Quantum energy of scalar vibrations on the stacked honeycomb lattice with two types of bond at T = 1/4

The infinite stacked honeycomb lattice has sites A and B in each cell (r₁,r₂,r₃). With a bare letter meaning cell 0, the bonds of type 1 are the translates of A–B, A–B(−1,0,0) and A–B(0,−1,0); those of type 2 are the translates of A–A(0,0,1) and B–B(0,0,1). Each site has one displacement u, with mass 1 and a pinning energy (1/2)u². Bonds have energy ½κ(u − u′)², with κ = 2 on type 1 and 1 on type 2. With ħ and Boltzmann's constant 1, bound W, the excess of the quantum over the classical mean energy per mode.

Bounds are rounded outwards (lower ones down, upper ones up), and the gaps between them come from the printed numbers.

W is the mean of g = T(y coth y − 1), y = 2√x, over the eigenvalues x = ω² of D, the matrix of force constants. As a sum of 2Tx/(x + ν²) over Matsubara frequencies ν, g(x) has derivatives of alternating sign. The largest absolute row sum of D is 17, so x ≤ 17, and pinning gives x ≥ 1.

Summing the squares in a row of Dᵏ gives the diagonal of D²ᵏ.
D²: 9² + 3×2² + 2×1² = 95; D⁴: 95² + 3×36² + 2×18² + 12×4² + 2×1² = 13755; D⁶: 1107² + 3×538² + 2×282² + 12×108² + 2×27² + 3×16² + 12×12² + 6×8² + 6×6² + 2×1² = 2397353.

For k = 0, 1, …, the moments mₖ = ⟨xᵏ⟩ begin 1, 9, 95, 1107, 13755, 178659, 2397353, 32992101. The means of (17 − x)xᵏ begin 8, 58, 508, 5064, 55176, 639850. Those of (x − 1)xᵏ begin 8, 86, 1012, 12648, 164904, 2218694, and with both factors 50, 450, 4556, 50112.

A Gauss, Radau or Lobatto rule replaces the spectrum by a few weighted nodes with the same moments up to order K, fixing none, one or both ends of x's range as nodes. The others are the roots of a polynomial that is orthogonal under the weight which vanishes at those ends. The rule integrates a Hermite interpolant of g, whose remainder has one sign, so rules with a node at 1 give lower bounds and the others upper bounds.
K = 1: Lobatto gives (1/2) g(1) + (1/2) g(17) ≈ 0.134 + 0.906, so W ≥ 1.040.
   Gauss gives g(9), so W ≤ 1.251.
K = 2: Radau gives (7/39) g(1) + (32/39) g(43/4) ≈ 0.048 + 1.140, so W ≥ 1.188.
   Radau gives (32/39) g(29/4) + (7/39) g(17) ≈ 0.900 + 0.325, so W ≤ 1.225.
K = 3: Lobatto gives (7/64) g(1) + (25/32) g(9) + (7/64) g(17) ≈ 0.029 + 0.977 + 0.198, so W ≥ 1.204.
   Gauss, from the roots of x² − 18x + 67, gives 0.5000 g(9 − √14) + 0.5000 g(9 + √14) ≈ 0.4484 + 0.7674, so W ≤ 1.216.
K = 4: Radau, from the roots of 175x² − 3538x + 15896, gives 0.05418 g(1) + 0.56420 g(6.7398) + 0.381619 g(13.4774) ≈ 0.01456 + 0.59136 + 0.60509, so W ≥ 1.2110.
   Radau, from the roots of 175x² − 2762x + 8912, gives 0.3816 g(4.523) + 0.564204 g(11.2602) + 0.054177 g(17) ≈ 0.31054 + 0.80558 + 0.09814, so W ≤ 1.2143.
K = 5: Lobatto, from the roots of 25x² − 450x + 1772, gives (97/2694) g(1) + 0.4640 g((45 − √253)/5) + 0.4640 g((45 + √253)/5) + (97/2694) g(17) ≈ 0.0097 + 0.4437 + 0.6937 + 0.0652, so W ≥ 1.2123.
   Gauss, from the roots of 7x³ − 189x² + 1506x − 3348, gives 0.25128 g((63 − √1365)/7) + (97/195) g(9) + 0.25128 g((63 + √1365)/7) ≈ 0.17979 + 0.62180 + 0.41193, so W ≤ 1.2136.
K = 6: Radau, from the roots of 98164x³ − 2946853x² + 27112150x − 73875992, gives 0.023182 g(1) + 0.3523885 g(4.9442) + 0.4453800 g(10.30595) + 0.1790492 g(14.7695) ≈ 0.006228 + 0.303788 + 0.603558 + 0.299291, so W ≥ 1.21286.
   Radau, from the roots of 98164x³ − 2354003x² + 16440850x − 31854784, gives 0.179049 g(3.23046) + 0.445380 g(7.69405) + 0.3523885 g(13.05580) + 0.0231822 g(17) ≈ 0.116387 + 0.506375 + 0.548543 + 0.041996, so W ≤ 1.21331.

Gaps are relative to the last row's midpoint, W ≈ 1.21, and some odd K are skipped.
K | W ≥ | W ≤ | gap/W
6 | 1.21286 | 1.21331 | 0.037%
7 | 1.21302 | 1.21320 | 0.015%
8 | 1.213092 | 1.213158 | 0.0055%
10 | 1.213125 | 1.213136 | 0.00091%
12 | 1.2131305 | 1.2131322 | 0.00014%
13 | 1.21313111 | 1.21313177 | 5.5×10⁻⁵%
These rules and 16 exact moments took 0.08 s. The Wigner–Kirkwood series begins 3 − 76/9 + 1312/35 − 8384/45 ≈ −154.3, with growing terms. At K = 8, knowing only x ≤ 34 gives W ≤ 1.213178, and having no ceiling W ≤ 1.213193, which multiply the gap by 1.3 and 1.5. A floor of 0 in place of 1 gives W ≥ 1.213038, which multiplies it by 1.8.

The derivatives of √x and ln x alternate too, so the K = 13 rules put the zero-point energy per mode at 1.4627845 ≤ ⟨ω⟩/2 ≤ 1.4627899. Applied to T ln(2 sinh y), which includes the classical T ln(ω/T), they give the whole free energy per mode, 1.4627267 ≤ f ≤ 1.4627345.